Zero-point energy of ¹¹⁵In²⁸Si from local energies

The ⁴Σ⁻ state of ¹¹⁵In²⁸Si, not rotating and with electron spin ignored, is modelled in cm⁻¹ on the whole line by

H = −1.079 d²/dx² + V, V = 16510y² + 1500y⁴, y = 1 − e⁻ˣ < 1.

Here x = 1.2(r − 2.608) for a bond length r in Å, and the reduced mass 22.499 u gives the kinetic coefficient K = 1.079. V was fitted to CCSD(T)/def2-TZVPP energies from 2.36 to 3.07 Å (rms error 0.8 cm⁻¹ about its unrounded minimum) and made to keep a single well outside that range; the rounded numbers define H.

Enclose the lowest eigenvalue E₀, and test the spectroscopic formulas for ¹¹⁵In²⁸Si against it. All claims are about this model, not about experiment.

Bounds, including any figure marked "at least", are rounded outwards (lower ones down, upper ones up). Slacks and percentages come from the printed numbers.

Expanding, V = 16510(x² − x³ + 0.6742x⁴ + …). Perturbation theory then gives levels Y₀₀ + ωₑ(v + ½) − ωₑxₑ(v + ½)², with ωₑ = 2√(1.079·16510) = 266.940368, ωₑxₑ = 0.931953 and Dunham's constant Y₀₀ = 0.036762.

A Morse curve D(y − η)² has levels (2v + 1)√(KD)(1 − η) − K(v + ½)². With D = 16520 and η = 0, V minus that curve is about −10y² + 1500y⁴, which is at least −0.017 (lowest at y = −0.058). So

E₀ ≥ √(1.079·16520) − 1.079/4 − 0.017 ≥ 133.223.

For A = d/dx + W(y), H = K A†A + U with U = V − KW² + K(1 − y)dW/dy, so E₀ ≥ min U. A linear W repeats the Morse comparison. A term wy² in W keeps U bounded below for |w| < √(1500/1.079) = 37.3. Take

W = −0.5 + 123.74y,
U ≈ 133.2457 − 11.2y² + 1500y⁴.

U has minima 133.2248 at y = −0.061 and 133.2248 at y = 0.061, so E₀ ≥ 133.224. That is no real gain over the Morse bound. It is still 0.050 under the best upper bound below, 133.2736649. In an uncertified grid solution the discarded K⟨A†A⟩ accounts for 5.2×10⁻⁵ cm⁻¹, and the rest is the mean of U above the bound.

From above, take φ = exp(−123.3x − 123.8e⁻ˣ). Integrating by parts, 247.6⟨yⁿ⁺¹⟩ = (1 − n)⟨yⁿ⟩ + n⟨yⁿ⁻¹⟩, so ⟨y⟩ = 0.004039, ⟨y²⟩ = 0.00403877221, ⟨y³⟩ = 1.631×10⁻⁵ and ⟨y⁴⟩ = 4.88033×10⁻⁵. The kinetic energy is 1.079·123.3/2, and

E₀ ≤ ⟨H⟩ ≈ 66.5203500 + 66.6801292 + 0.0732049, at most 133.273685.

The local energy Hφ/φ ≈ 133.31 − 27.23y² + 1500y⁴ has variance σ² = 0.018446. Also V ≥ 16500y², which puts E₁ above 397.8. Temple's inequality, E₀ ≥ ⟨H⟩ − σ²/(E₁ − ⟨H⟩), then lowers ⟨H⟩ by 0.018446/(397.8 − 133.273685) ≈ 0.0000697, to E₀ ≥ 133.273614.

Now multiply φ by a polynomial F(y). Any positive ψ gives Barta's bound E₀ ≥ min Hψ/ψ, which is the factorization with W = −ψ′/ψ; a linear program chooses F for it. Temple's bound uses the F of lowest energy (Ritz's). Each slack is the distance below 133.2736649, relative to the anharmonic shift |E₀ − ωₑ/2| = 0.197.

degree ≤ | Barta | slack | Temple | slack | Ritz (upper) | time
0 | 133.186 | 44% | 133.273614 | 0.026% | 133.273685 | 200 ms
2 | 133.223 | 26% | 133.273621 | 0.022% | 133.273679 | 400 ms
4 | 133.225 | 25% | 133.2736639 | 0.00051% | 133.2736651 | 500 ms
6 | 133.2722 | 0.74% | 133.2736648 | 5.1×10⁻⁵% | 133.2736649 | 800 ms
8 | 133.273622 | 0.022% | 133.2736648 | 5.1×10⁻⁵% | 133.2736649 | 1.1 s

Barta's certificate for degree ≤ 4 is F = 1 + 0.0003y + 0.03y² + 0.043y³ + 0.006y⁴. Its local energy dips to 133.2255 at y = −0.064 and 133.2254 at y = 0.058, while φ has an rms width of 0.063 in y. Sturm's theorem shows that neither F nor (H − 133.225)(Fφ)/φ has a root with y ≤ 1.

Barta's bound passes Temple's for φ alone at degree 8. For ¹¹⁵In²⁸Si the best enclosure is 133.2736648 ≤ E₀ ≤ 133.2736649 cm⁻¹. Hence ωₑ/2 = 133.470 is too high by at least 0.19, ωₑ/2 − ωₑxₑ/4 = 133.2372 is too low by at least 0.036 and ωₑ/2 − ωₑxₑ/4 + Y₀₀ = 133.273958 is too high by at least 0.00029.

Gaps and ratios use the printed bounds unless stated. Intermediate decimals and uncertified values are each rounded from full precision. The final lower bound is the table's at degree 6, and the worked certificates are lower rungs.